Ground-state bootstrap of a soft mode with two components

On the whole of ℝ², with ħ = 1, H = ½(p_x² + p_y²) + V and
  V = 0.25(x² + y²) − 0.1(x² + y²)² + 0.5(x² + y²)³ − 2x.
Bound the ground energy E₀ on both sides.

Bounds, including derived ones, are rounded outwards (lower ones down, upper ones up). Widths, growth factors and percentages come from the printed numbers, and keep two significant digits.

Expanded, V = 0.5x⁶ + 1.5x⁴y² + 1.5x²y⁴ + 0.5y⁶ − 0.1x⁴ − 0.2x²y² − 0.1y⁴ + 0.25x² + 0.25y² − 2x. The ground state is invariant under y → −y. The partial derivatives of V are
  V_x = 3x⁵ + 6x³y² + 3xy⁴ − 0.4x³ − 0.4xy² + 0.5x − 2
  V_y = 3x⁴y + 6x²y³ + 3y⁵ − 0.4x²y − 0.4y³ + 0.5y
Stationarity, ⟨[H, O]⟩ = 0, gives
  O = xp_x: ⟨p_x²⟩ = 3⟨x⁶⟩ + 6⟨x⁴y²⟩ + 3⟨x²y⁴⟩ − 0.4⟨x⁴⟩ − 0.4⟨x²y²⟩ + 0.5⟨x²⟩ − 2⟨x⟩
  O = yp_y: ⟨p_y²⟩ = 3⟨x⁴y²⟩ + 6⟨x²y⁴⟩ + 3⟨y⁶⟩ − 0.4⟨x²y²⟩ − 0.4⟨y⁴⟩ + 0.5⟨y²⟩
  O = p_x: 3⟨x⁵⟩ + 6⟨x³y²⟩ + 3⟨xy⁴⟩ − 0.4⟨x³⟩ − 0.4⟨xy²⟩ + 0.5⟨x⟩ − 2 = 0
So E₀ = ⟨ε⟩, with ε = 2x⁶ + 6x⁴y² + 6x²y⁴ + 2y⁶ − 0.3x⁴ − 0.6x²y² − 0.3y⁴ + 0.5x² + 0.5y² − 3x.

Every state has ⟨O†O⟩ ≥ 0, and the ground state also has ⟨O†[H, O]⟩ ≥ 0, as O cannot lower its energy. For O = ∂_x + W, with a polynomial W, these are ⟨P⟩ ≥ 0 and ⟨N⟩ ≥ 0, where
  P = xV_x + W² − W_x, N = ½V_xx − 2WV_x + 0.5|∇W|², and likewise in the other variables.

From below:
  O = ∂_x − 1 + 1.3x + 0.2x² + 0.6x³ + 0.8xy²: P₁ = 3.36x⁶ + 6.96x⁴y² + 3.64x²y⁴ + 0.24x⁵ + 0.32x³y² + 1.2x⁴ + 1.68x²y² − 0.68x³ − 1.6xy² − 0.01x² − 0.8y² − 5x − 0.3
  O = ∂_y + 1.4y + 0.3xy + 0.3x²y + 0.5y³: P₂ = 3.09x⁴y² + 6.3x²y⁴ + 3.25y⁶ + 0.18x³y² + 0.3xy⁴ + 0.53x²y² + y⁴ + 0.84xy² − 0.3x² + 0.96y² − 0.3x − 1.4
  ε − 0.5P₁ − 0.5P₂ + 0.01V_x = 0.32x⁶ + 0.975x⁴y² + 1.03x²y⁴ + 0.375y⁶ − 0.09x⁵ − 0.19x³y² − 0.12xy⁴ − 0.9x⁴ − 1.705x²y² − 0.8y⁴ + 0.336x³ + 0.376xy² + 0.655x² + 0.42y² − 0.345x + 0.83
This equals 0.78 + Σ vᵀGv, where the positive pivots of G's Gaussian elimination show that it is a sum of squares:
  v = (xy², x³, y², x², x, 1), G = [0.376, 0.3305, −0.06, −0.0492, −0.486, 0.122; 0.3305, 0.32, −0.0458, −0.045, −0.461, 0.116; −0.06, −0.0458, 0.018, 0.0085, 0.066, −0.019; −0.0492, −0.045, 0.0085, 0.022, 0.052, −0.0158; −0.486, −0.461, 0.066, 0.052, 0.6866, −0.1725; 0.122, 0.116, −0.019, −0.0158, −0.1725, 0.05], pivots ≈ 0.38, 0.029, 0.0068, 0.015, 0.0066, 0.0039
  v = (y³, x²y, y), G = [0.375, 0.327, −0.409; 0.327, 0.314, −0.375; −0.409, −0.375, 0.458], pivots ≈ 0.38, 0.029, 2.5×10⁻⁴
Hence E₀ ≥ 0.78.

Give weight 1 to x and y and weight 3 to each momentum. Both conditions, for all O up to a total weight, and stationarity, for products of two such O, form a semidefinite program in the moments. Its least and greatest ⟨H⟩ bound E₀, and its duals are checked exactly. The width between the bounds is relative to the zero-point energy, E₀ − min V ≈ 2.27.

constraints | free moments | lower | upper | width | seconds
⟨V⟩ with position moments only | 15 | −1.3977 | none | — | 0.02
weight 3, without ⟨O†[H, O]⟩ ≥ 0 | 14 | 0.794 | none | — | 0.03
weight 3 (12 operators) | 19 | 0.794 | 1.38 | 0.26 | 0.06
weight 4 (21 operators) | 34 | 0.855 | 0.8820 | 0.012 | 0.1
weight 5 (33 operators) | 52 | 0.87237 | 0.87325 | 3.9×10⁻⁴ | 0.3
weight 6 (51 operators) | 70 | 0.8726068 | 0.8726165 | 4.3×10⁻⁶ | 1
weight 7 (75 operators) | 97 | 0.87261027 | 0.87261028 | 4.4×10⁻⁹ | 4

Trial states give E₀ ≤ 0.901 (Hartree product) and E₀ ≤ 0.87261028 (44 oscillator states a variable). The bootstrap's upper bound passes the first at weight 4.

With constraints left out at weight 5, each bound's distance from the opposite end of the best interval, [0.87261027, 0.87261028], grows by the factor in brackets:

restriction | lower | upper
momenta appear in no product | 0.8638 (×37) | 1.31 (×680)
no O above weight 3 mixes variables | 0.856 (×69) | 0.969 (×150)
⟨O†[H, O]⟩ ≥ 0 only to weight 4, stationarity kept | 0.87174 (×3.6) | 0.8756 (×4.7)
⟨O†O⟩ only to weight 4 | 0.8694 (×13) | 0.8781 (×8.6)
no O of weight 5 acts on y | 0.8626 (×42) | 0.8800 (×12)

The same constraints bound other means. The further columns are uncertified.

mean of | certified at weight 5 | a loose optimum at weight 3, without ⟨O†[H, O]⟩ ≥ 0 | Hartree product state
x | [0.47737, 0.47812] | 0.48 | 0.47
x² | [0.43622, 0.43685] | 0.43 | 0.43
y² | [0.24279, 0.24297] | 0.25 | 0.23
x²y² | [0.09179, 0.09198] | 0.11 | 0.099
x⁴ | [0.41068, 0.41130] | 0.45 | 0.39
p_x² | [1.2964, 1.2988] | 1.24 | 1.30

The covariance of x² and y² is in [−0.01436, −0.01392], so they are anticorrelated. The variance of y is at least 0.242, so the dipole sum rule makes its polarizability at least 4 × 0.242² ≥ 0.234. A Gaussian with variances 0.18 and 0.22, centred at (0.46, 0), gives E₀ ≤ 0.978, above the best upper bound by 4.6% of the zero-point energy.